Two electrons in a box with a barrier, in one dimension

Two electrons (ħ = m = 1) move in the continuum between hard walls at x = ±8, in the potential v(x) = 4χ[−0.5, 0.5], where χ is 1 on its interval and 0 elsewhere. They have the softened Coulomb repulsion w(r) = 1/√(r² + 0.25). E is the lowest singlet, and E′ the lowest triplet.

Bounds, including those on w, one-electron levels and Onsager's cost, are rounded outwards (lower ones down, upper ones up). Tabulated gaps come from the printed numbers.

The lowest one-electron levels are:
orbital | free wavenumber | energy to first order in v | certified at least
1 | (1/16)π | 0.019 + 0.498 | 0.079
2 | (1/8)π | 0.077 + 0.006 | 0.080
3 | (3/16)π | 0.173 + 0.486 | 0.315
4 | (1/4)π | 0.308 + 0.025 | 0.323
Dropping w gives E ≥ 2 × 0.079 = 0.158, and w ≥ w(16) ≥ 0.062 raises that to 0.220.

Onsager: w is positive definite, so the two electrons with countercharges 0.4 and 0.4 at −4.5 and 4.5 have energy ≥ 0, self-terms included. In place of their repulsion, v gains 0.4w(|x + 4.5|) + 0.4w(|x − 4.5|), at a cost of ½(2 + 0.4² + 0.4²)w(0) + 0.16w(9) ≤ 2.338. The new levels give E ≥ 2 × 0.455 − 2.338 = −1.428, worse than dropping w.

A preliminary trial state gives E ≤ 0.29. Bazley's inequality w ≥ P[P(w + c)⁻¹P]⁻¹P − c holds for any projection P and shift c > 0. If P keeps the orbital products with energy under the cutoff 0.29 + c, all others stay at or above 0.29, and a finite matrix gives the bound. For the orbitals (1,1) alone, ⟨w⟩ ≈ 0.489 would become 1/1.695 − 0.3 ≈ 0.290 at c = 0.3. The cutoff 0.59 keeps seven singlets and gives 0.286. The final trial state's main configurations in the first eight orbitals have these uncertified weights.
orbitals | energy | in that matrix's lowest state | in the final trial state
(1,1) | 2 × 0.079 = 0.158 | 0.4930 | 0.4929
(2,2) | 2 × 0.080 = 0.160 | 0.4886 | 0.4884
(1,3) | 0.079 + 0.315 = 0.394 | 0.0103 | 0.0104
(2,4) | 0.080 + 0.323 = 0.403 | 0.0081 | 0.0082
all others | – | under 0.0005 | 0.0001

Rayleigh–Ritz gives upper bounds, and gaps are relative to w's effect, 0.128.
c | cutoff | states | lower | upper | gap | time
0.3 | 0.59 | 7 | 0.28630 | 0.28645 | 0.12% | 40 ms
1 | 1.29 | 18 | 0.286348 | 0.286376 | 0.022% | 40 ms
3 | 3.29 | 59 | 0.2863518 | 0.2863608 | 0.0070% | 50 ms
At the fixed cutoff 1.29, c = 0.05 gives 0.286285, c = 0.5 gives 0.286337, c = 1 gives 0.286348 and c = 1.1 gives only the omitted states' 1.29 − 1.1 = 0.19. Altogether 0.2863518 ≤ E ≤ 0.2863608. Even without w, the enclosures of the orbital energies would leave a gap of 1.7×10⁻⁵.

The same method encloses the other state.
state | bound without w | main orbitals and weight | lower | upper | minus E
lowest triplet | 0.159 | (1,2), 98% | 0.2863530 | 0.2863620 | [−0.0000078, 0.0000102]

Other repulsions give:
w | E | E′ − E (≥ 0 by Lieb–Mattis)
0.1/√(r² + 0.25) | [0.17293, 0.17296] | [0.00002, 0.00007]
0.25/√(r² + 0.25) | [0.19241, 0.19244] | [0, 0.00004]
0.5/√(r² + 0.25) | [0.22431, 0.22433] | [0, 0.00003]
1.5/√(r² + 0.25) | [0.34640, 0.34642] | [0, 0.00002]